Error bounds on the N6–O7 π bond order in 4-nitrophenolate

4-Nitrophenolate, C₆H₄NO₃⁻, has the SMILES [O-]c1ccc([N+](=O)[O-])cc1, whose order numbers its heavy atoms. It is held planar, with these (y, z) in Å: O1 (0, −3.22), C2 (0, −1.97), C3 (1.23, −1.18), C4 (1.22, 0.19), C5 (0, 0.91), N6 (0, 2.32), O7 (1.09, 2.93), O8 (−1.10, 2.93), C9 (−1.22, 0.19), C10 (−1.23, −1.18). Hydrogens lie on the outer bisectors, with C–H = 1.09 Å. Ĥ is the Coulomb Hamiltonian of 8 of its 12 valence π electrons (64 electrons in all are frozen) in 8 orbitals: π₃² π₄² π₅² π₆² of Hartree–Fock (RHF) in 6-31G, and the 4 virtual π combinations closest to the STO-3G space. Its rounded integrals define a finite-basis problem, not the continuum one. Energies are in mEh, with totals counted from E(RHF) = −508.258 Eh. The Fock levels are π₃ −308 (32% on O1), π₄ −291 (51% on O8), π₅ −222 (25% each on C10 and C3), π₆ −130 (27% on C5), π₇ 246 (34% on N6), π₈ 381, π₉ 414 (31% on C2) and π₁₀ 594 (21% on C2). Percentages are uncertified weights of orbitals on atoms and, below, of vectors in excitations i → a of the RHF determinant (only the largest are listed).

ψ is the lowest of 1764 ¹A′ states (in Cs), and A is the N6–O7 π bond order, ½(u†v + v†u) summed over spin, for their atomic p_x orbitals u and v. Operators are projected on these states. Atomic orbitals are the valence STO-3G functions, projected on all valence π orbitals, inactive ones included, and Löwdin-orthogonalized. Enclose ⟨A⟩ in ψ from the means E, a and standard deviations σ, Δ of Ĥ, A in trial states φ: Ritz vectors in the Hartree–Fock determinant's Krylov spaces. A sharp floor under the second level may be used. Bounds are rounded outwards. Widths are taken from the printed bounds; other table entries, intermediate steps and diagnostics use unrounded values.

As an exception, ratios quoted in the text come from the printed numbers. Bounds on sin θ are rounded up, and the worst-case cos θ down.

The one-electron matrix of A has the rounded eigenvalues −0.473, 0 (×6), 0.143, and the frozen electrons add 0.660. Filling the unrounded ones from either end with 4 pairs gives A₋ = −0.29 ≤ A ≤ A₊ = 0.95. Shell by shell, RHF gives 0.66024 (frozen electrons) + 2×0.00749 (π₃) − 2×0.00208 (π₄) − 2×0.03258 (π₆) ≈ 0.6059. The determinant's Δ² = 2×0.202² (π₄ → π₇) + 2×0.116² (π₄ → π₉) + 2×0.0971² (π₆ → π₇) + 2×0.0515² (π₆ → π₉) + 2×0.0505² (π₃ → π₇) + 2×0.0446² (π₄ → π₁₀) + … ≈ 0.381², and its σ² = 235² is 18% π₄² → π₇², 12% π₅² → π₈² and 6.4% π₄² → π₇ π₉. The second ¹A′ level (77% π₆ → π₇), rounded down, is β = 116. A verified Cholesky factorization of Ĥ − β plus a rank-one term proves that only ψ lies below it (this step needs the whole matrix, and is not timed below).

Write ψ = φ cos θ + χ sin θ, with χ ⊥ φ. Any admixture of levels above β adds to the spread of φ's energy, so (Temple, Eckart) tan θ ≤ σ/(β − E), which for Krylov 2 is 94.75/(116 + 60.2): at worst, sin θ = 0.4737 and cos θ = 0.8806. If B ⪰ 0 has mean b in φ, Cauchy–Schwarz gives ⟨B⟩ ≥ ⟨ψ|B|φ⟩²/b ≥ (b cos θ − Δ sin θ)²/b for a positive bracket (Weinhold). Here a = 0.594 and Δ = 0.3461. For B = A + 0.29 the bracket is 0.884×0.8806 − 0.3461×0.4737 = 0.615, so ⟨A⟩ ≥ −0.29 + 0.615²/0.884 ≈ 0.13. For B = 0.95 − A the bracket is 0.356×0.8806 − 0.3461×0.4737 = 0.150, so ⟨A⟩ ≤ 0.95 − 0.150²/0.356 ≈ 0.89.

The same steps for each trial state, with the milliseconds taken to find it, give:
φ | dimension | ms | E | σ | a | Δ | sin θ ≤ | lower | upper
RHF | 1 | <0.1 | 0.0 | 235 | 0.606 | 0.381 | 0.897 | A₋ | A₊
Krylov 2 | 2 | 3 | −60.2 | 94.8 | 0.594 | 0.346 | 0.474 | 0.13 | 0.89
Krylov 4 | 4 | 6 | −67.6 | 23.1 | 0.589 | 0.338 | 0.126 | 0.49 | 0.68
Krylov 6 | 6 | 8 | −68.2 | 10.8 | 0.592 | 0.337 | 0.0586 | 0.549 | 0.632
Krylov 8 | 8 | 10 | −68.3 | 3.75 | 0.594 | 0.336 | 0.0204 | 0.579 | 0.608
Krylov 12 | 12 | 14 | −68.3 | 0.997 | 0.5950 | 0.336 | 0.00541 | 0.5913 | 0.5986
Krylov 16 | 16 | 18 | −68.3 | 0.191 | 0.5953 | 0.336 | 0.00104 | 0.5945 | 0.5960
Krylov 24 | 24 | 27 | −68.3 | 0.00223 | 0.595316 | 0.336 | 1.21×10⁻⁵ | 0.595307 | 0.595324

The RHF value, 0.6059182, is first excluded by Krylov 12, and Krylov 24 proves that correlation in this space lowers ⟨A⟩ by 0.010594 to 0.010612. The width at Krylov 24 is 0.16% of 0.0106, the distance from RHF's 0.6059 to the uncertified true 0.5953.

Diagonalization (uncertified) gives E₀ = −68.33 and ⟨A⟩ = 0.5953159, and locates the slack. For some of the trial states, the table compares the bound on sin θ that an exact E₀ would allow with the true value, and then shows what the error χ is made of and how much it changes ⟨A⟩:
φ | E − E₀ | Eckart's √((E − E₀)/(β − E₀)) | true sin θ | χ | cosine of χ and (A − a)φ | linear term, sin 2θ ⟨χ, Aφ⟩ | ⟨A⟩ − a
Krylov 2 | 8.2 | 0.22 | 0.11 | 42% doubles | 0.054 | 0.0041 | 0.0013
Krylov 4 | 0.74 | 0.064 | 0.046 | 70% singles | 0.20 | 0.0063 | 0.0060
Krylov 6 | 0.13 | 0.027 | 0.019 | 77% singles | 0.28 | 0.0036 | 0.0035
Krylov 8 | 0.018 | 0.0099 | 0.0078 | 75% singles | 0.29 | 0.0015 | 0.0015
Krylov 12 | 0.0012 | 0.0026 | 0.0020 | 56% singles | 0.26 | 0.00035 | 0.00035

At Krylov 4, the bound on sin θ is 2.7 times the truth: it allows for an error only 184 above E₀, while the root-mean-square excitation is 502.

With Krylov 24's sin θ ≤ 1.21×10⁻⁵, the same quantity at some other places is bounded too:
place | range | RHF | a | Δ | lower | upper
O1–C2 | [−0.49, 1] | 0.7312 | 0.711803 | 0.344 | 0.711794 | 0.711811
C2–C3 | [−0.61, 0.98] | 0.422 | 0.428187 | 0.389 | 0.428177 | 0.428197
C3–C4 | [−0.8, 1] | 0.8044 | 0.768723 | 0.350 | 0.768714 | 0.768732
C4–C5 | [−0.8, 0.99] | 0.4964 | 0.502488 | 0.419 | 0.502477 | 0.502499
C5–N6 | [−0.47, 0.83] | 0.4623 | 0.424718 | 0.325 | 0.424710 | 0.424727
N6–O8 | [−0.3, 0.95] | 0.5958 | 0.587920 | 0.339 | 0.587911 | 0.587928
C5–C9 | [−0.8, 0.99] | 0.4963 | 0.502337 | 0.419 | 0.502326 | 0.502347